4 to 6 fermions held together by a logarithmic potential in one dimension

N identical fermions move in the one-dimensional continuum at zero total momentum, with H = Σpᵢ²/2m + Σv(rᵢⱼ) over all pairs and v(r) = ln r. Units are ħ = m = 1. All have the same spin. Bound the bottom E of the spectrum for N = 4, 5 and 6.

Bounds are rounded outwards (lower ones down, upper ones up), with each boson energy in the summary rounded up. Gaps come from the printed numbers.

Pairs. At zero total momentum H is the sum over pairs of ap² + v with a = 2/N (Hall–Post), so an even pair is above that operator's lowest even level, and an odd pair above its lowest odd one. Here every pair is odd.
Stars. H is also half the sum, over each choice of a central particle, of the others moving independently around it in ap² + v with a = 1/(N − 1) (Lévy-Leblond). They must fill its levels by Pauli's rule. Let Fₙ be the sum of the lowest n, and F′ₙ the same for particles that must vanish at the centre, which see each odd level twice. A spin state with n particles then contributes [(N − n)Fₙ + nF′ₙ₋₁]/2.
Upper bounds come from determinants of oscillator orbitals, the lowest being exp(−r²/2s). With Q quanta, their internal kinetic energy is (Q + (1/2)(N − 1))/2s, and their potential energy is a sum of Talmi integrals Iₖ, the means of v in the densities r²ᵏ exp(−r²/2s). As v is concave in r², any tangent α + λr² lies above it, and that solvable problem bounds E from the same side (envelope theory).

N = 4. At a = 1/2 the even and odd levels are at least −0.8765 and 0.6977. So E ≥ 6 × 0.6977 ≥ 4.186. At a = 1/3 the lowest states are at or above −1.0792, 0.4950, 0.9087 and 1.2981, so E ≥ 2 F′₃ = 2 × 2.2881 ≥ 4.576. The determinant has Q = 6 and ⟨H⟩ = 3.75/s + (475/64)I₁ − (159/16)I₂ + (465/32)I₃ − (175/16)I₄ + (315/64)I₅. At s = 1.25, I₀, I₁, … ≈ −0.5236096, 0.4763904, 0.8097237, 1.009724, 1.152581, 1.263692, so ⟨H⟩ ≈ 3.00000 + 3.77501 and E ≤ 6.776. The tangent at r = 2.5 has α ≈ 0.4163 and λ ≈ 0.08000, so E ≤ 6α + 7.5√(8λ) ≤ 8.498.

N = 5. At a = 2/5 the even and odd levels are at least −0.9880 and 0.5861. So E ≥ 10 × 0.5861 ≥ 5.861. At a = 1/4 the lowest states are at or above −1.2230, 0.3511, 0.7649, 1.1542 and 1.3692, so E ≥ 2.5 F′₄ = 2.5 × 3.0106 ≥ 7.526. The determinant has Q = 10 and ⟨H⟩ = 6/s + ⟨V⟩. At s = 1.2, ⟨H⟩ ≈ 5.000 + 6.685 and E ≤ 11.685. The tangent at r = 2.68 has α ≈ 0.48582 and λ ≈ 0.069615, so E ≤ 10α + 12√(10λ) ≤ 14.871.

N = 6. At a = 1/3 the even and odd levels are at least −1.080 and 0.495. So E ≥ 15 × 0.495 ≥ 7.42. At a = 1/5 the lowest states are at or above −1.335, 0.239, 0.653, 1.042, 1.257 and 1.484, so E ≥ 3 F′₅ = 3 × 4.046 ≥ 12.13. The determinant has Q = 15 and ⟨H⟩ = 8.75/s + ⟨V⟩. At s = 1.17, ⟨H⟩ ≈ 7.479 + 10.625 and E ≤ 18.11. The tangent at r = 2.86 has α ≈ 0.5508 and λ ≈ 0.06113, so E ≤ 15α + 17.5√(12λ) ≤ 23.26.

Summary. The first bound puts every pair in the even level. The gap is between the best lower bound and the upper one, relative to the trial state's kinetic energy.
N | no Pauli rule | parity | stars | upper bound | gap
4 | −5.259 | 4.186 | 4.576 | 6.776 | 73% (stars)
5 | −9.880 | 5.861 | 7.526 | 11.685 | 83% (stars)
6 | −16.20 | 7.42 | 12.13 | 18.11 | 80% (stars)
Subtracting the energy of a Gaussian state of as many bosons proves that antisymmetry costs at least 4.576 + 4.969 = 9.545 for N = 4, 7.526 + 9.399 = 16.925 for N = 5 and 12.13 + 15.46 = 27.59 for N = 6.